Stability against breakup of charges (−2, +5, −1, −1, −1) of masses (10, 2, 1, 1, 1) in a plane

Five point charges move in a continuous plane, with H = Σ pᵢ²/2mᵢ + Σᵢ<ⱼ qᵢqⱼ/rᵢⱼ and ħ = 1. Particles 1 to 5 have charges −2, +5, −1, −1, −1 and masses 10, 2, 1, 1, 1. E is the bottom of the spectrum, at zero total momentum. No exclusion principle is imposed, as if identical particles were bosons or all had different internal states. Labels such as 12 name groups of particles. Is there a bound state, and by how much?

All bounds are rounded outwards (lower ones down, upper ones up). Percentages come from the printed numbers and, except the first trial function's, are rounded down.

By the HVZ theorem the continuum starts at the lowest breakup into two fragments. A trial energy proves binding only against lower bounds on those. A fragment with no attraction counts as 0, and a pair with attraction −g/r and ν = 1/mᵢ + 1/mⱼ has −2g²/ν. Triples are bounded below by a verified local energy (Barta) or by their pairs, and quadruples by a splitting into triples. Upper bounds come from Gaussians or from their own breakups. Rounded outwards:
12: g = 10, ν = 0.6, energy [−333.34, −333.33]
23, 24, 25: g = 5, ν = 1.5, energy [−33.34, −33.33]
123, 124, 125: [−351.36, −349.54], at least 4.8% below its pair 12
234, 235, 245: [−60.08, −59.93], at least 79% below its pair 23
1234, 1235, 1245: [−363.24, −359.94]
2345: [−80.90, −79.97]

The breakups, up to symmetry, are:
fragments | their charges | energy
1234 + 5 | +1, −1 | [−363.24, −359.94]
123 + 45 | +2, −2 | [−351.36, −349.54]
345 + 12 | −3, +3 | [−333.34, −333.33]
2345 + 1 | +2, −2 | [−80.90, −79.97]
234 + 15 | +3, −3 | [−60.08, −59.93]
134 + 25 | −4, +4 | [−33.34, −33.33]
1345 + 2 | −5, +5 | 0
The lowest is 1234 + 5. If the lowest breakup has oppositely charged fragments, their 1/r tail binds them. Here every breakup is of that type. So the system is bound whatever a trial function gives.

A first trial function is exp(−Σ aᵢⱼrᵢⱼ²), with a₁₂ = 440, a₂₃ = a₂₄ = a₂₅ = 3.8 and the rest zero. Its kinetic energy is Σaν ≈ (440 × 0.6 + 3 × 3.8 × 1.5) ≈ 281. Each ⟨1/r⟩ is √(2π/Ω), where Ω is the pair's resistance in a network of conductances aᵢⱼ: Ω₁₂ = 0.002273, Ω₁₃ = Ω₁₄ = Ω₁₅ = 0.2654, Ω₂₃ = Ω₂₄ = Ω₂₅ = 0.2632, Ω₃₄ = Ω₃₅ = Ω₄₅ = 0.5263. The potential energy is −10 × 52.58 + 6 × 4.866 − 15 × 4.886 + 3 × 3.455 ≈ −560. The total, about −279, is 23% short of −363.24.

Sums of such Gaussians, symmetrized and with every aᵢⱼ locally optimized as a random search adds terms, under a growing cap on their widths, give in ball arithmetic the upper bounds U. Margins are relative, and rounded down.
Gaussians | U | margin below −363.24 | below −359.94 (no proof) | seconds
1 | −289 | −20.5% | −19.8% | 0.04
4 | −358 | −1.45% | −0.539% | 0.2
12 | −364 | 0.209% | 1.12% | 1.2
35 | −365.52 | 0.627% | 1.55% | 3.0
100 | −365.61 | 0.652% | 1.57% | 9.2
300 | −365.62 | 0.655% | 1.57% | 41

U first passes −363.24 with 12 Gaussians. The system is bound, by at least 2.38. A separate splitting of H into triples gives E ≥ −371.1, so the binding energy is at most 11.2.

In the last trial state (⟨1/r⟩ is rounded so as to raise the energy, and ⟨r⟩ is uncertified):
pairs | qᵢqⱼ | ⟨1/r⟩ | ⟨r⟩ | ⟨r⟩ of the pair alone
12 | −10 | 66.660 | 0.0300 | 0.0300
13, 14, 15 | +2 | 8.2419 | 0.250 | –
23, 24, 25 | −5 | 8.5167 | 0.251 | 0.150
34, 35, 45 | +1 | 4.5521 | 0.378 | –